Weighted cluster bounds for the symmetric periodic Anderson model on the dimerized chain at n = 2

Spin-½ electrons move on an infinite one-dimensional lattice with sites A and B in each cell. Each site i also has a second orbital, labelled i′. Each cell's bonds, with the far end's cell offset in brackets, are of two types:
  α (strong): A–B, with t = 1
  β (weak): B–A(1), with t = 0.7
Each site has two bonds.

  H = −Σ_bonds t T_ij + Σ_sites [(U₂/2) q_i′² − v T_ii′],

with T_ij = Σ_σ (c†_iσ c_jσ + h.c.) and q_i = n_i − 1. Here U₂ = 6 and v = 0.5. There are n = 2 electrons per site, or 4 per cell, and e is the ground-state energy per site. How well do clusters of 2 to 4 sites, and stars, bound e from below?

Bounds are rounded outwards (lower ones down, upper ones up), and levels are rounded down unless marked “about”. Unless stated otherwise, gaps and percentages come from the printed numbers.

Single bonds. Sharing each site's terms equally among its bonds writes H as a sum of two-site operators h.
  α, 1 per cell: h = −T_12 − 0.25(T_11′ + T_22′) + 1.5(q_1′² + q_2′²). With N = 0 to 8 electrons the lowest levels are 3, 1.75 − 0.25√2 ≥ 1.3964, −0.1437, −1.2020, −2.0526, −1.2020, −0.1437, 1.75 − 0.25√2 ≥ 1.3964 and 3.
  β, 1 per cell: h = −0.7 T_12 − 0.25(T_11′ + T_22′) + 1.5(q_1′² + q_2′²). The levels are 3, 1.9 − 0.05√89 ≥ 1.4283, −0.1036, −0.8707, −1.4613, −0.8707, −0.1036, 1.9 − 0.05√89 ≥ 1.4283 and 3.
The minima add, so e ≥ [−2.0526 − 1.4613]/2 ≥ −1.7570.

Stars. Give each site its own terms and half of each of its bonds. Its neighbours then enter through a single orbital 2, with hopping ½√(Σt²).
  Σt² = 1² + 0.7², so h = −√0.3725 T_12 − 0.5 T_11′ + 3 q_1′², with lowest levels 3, −0.0844, −0.8128, −1.2948, −0.8128, −0.0844 and 3 for N = 0 to 6.
So e ≥ 2 × (−1.2948)/2 = −1.2948.

Upper bounds come from trial states. Uncorrelated sites, filled at random so as to minimize just the on-site terms, have energy about −0.3028. A Hartree–Fock state (local spins up to 0.49 per orbital, hardly any net spin) gives e ≤ −1.1913. Matrix-product states of bond dimension 16, 40 and 100 give e ≤ −1.1897, −1.1943 and −1.1946. A gap is the distance from a lower bound to −1.1946, relative to the energy −0.3028 + 1.1946 = 0.8918 gained over the uncorrelated sites.

Anderson's clusters. Averaging a ground state over the lattice's symmetries keeps its energy and gives equivalent terms equal means. All sites are equivalent. So if a cluster operator h has the same total coefficient, for each type of term, as one cell of H, then 2e = ⟨h⟩, which is at least the lowest level λ of h over all sectors of particle number and Sᶻ. Particle–hole symmetry makes a chemical potential unnecessary. A cluster's means refer to the lowest state of h, or to a mixture if there are several. The table gives the lower bound on e when each total is shared equally, and when the shares are optimized. Sites are named by position, so B1 is site B of cell 1.
row | sites | bonds | largest sector | equal weights | optimized | gap | seconds
(a) | A0 B0 A1 | 1α 1β | 400 | −1.3402 | −1.2948 | 11% | 0.8
(b) | A0 B0 A1 B1 | 2α 1β | 4900 | −1.2894 | −1.2860 | 10% | 9

Number the sites as listed, from 1. Row (a) has bonds α 12, β 23. In its certificate, h is the sum over rows of the coefficient times the average of the operators.
operators | equal share | mean at equal shares (uncertified) | optimized coefficient, rounded
T_ii′, total −1:
  T_11′ | 1/3 | 0.37 | 0
  T_22′ | 1/3 | 0.23 | −1
  T_33′ | 1/3 | 0.82 | 0
q_i′², total 6:
  q_1′² | 1/3 | 0.02 | 0
  q_2′² | 1/3 | 0.01 | 6
  q_3′² | 1/3 | 0.06 | 0
The terms that leave no choice add −T_12 − 0.7 T_23.
With 0, 1, 2, … electrons the lowest levels are about 6.00, −0.17, −1.63, −2.589, −2.589, −2.589, −2.589, −2.589, −2.589, −2.589, −1.63, −0.17, 6.00. The proved minimum gives e ≥ −2.5895/2 ≥ −1.2948. Equal weights let ⟨T_33′⟩ exceed ⟨T_22′⟩ by 0.59, and the optimum brings both to about 0.32.

Reweighting (a) gains 0.0454, or 31% of its gap at equal weights. By the unrounded bounds of separate runs, reweighting only T_ii′ gives 58% of that gain and only q_i′² gives 27%.

The gap 0.1002 of (a) splits among the terms of H by the difference of their uncertified means:
term | coefficient per site | mean in the bound | in the best trial state | part of the gap
T_ii′ | −0.5 | 0.3163 | 0.2997 | 0.008
T_ij on α bonds | −0.5 | 1.6119 | 1.6849 | −0.037
T_ij on β bonds | −0.35 | 1.1283 | 0.7405 | 0.136
q_i′² | 3 | 0.0214 | 0.0190 | −0.007

Result: −1.2860 ≤ e ≤ −1.1946, a gap of 10%. The lower bound comes from row (b), by a separate certificate that is not shown.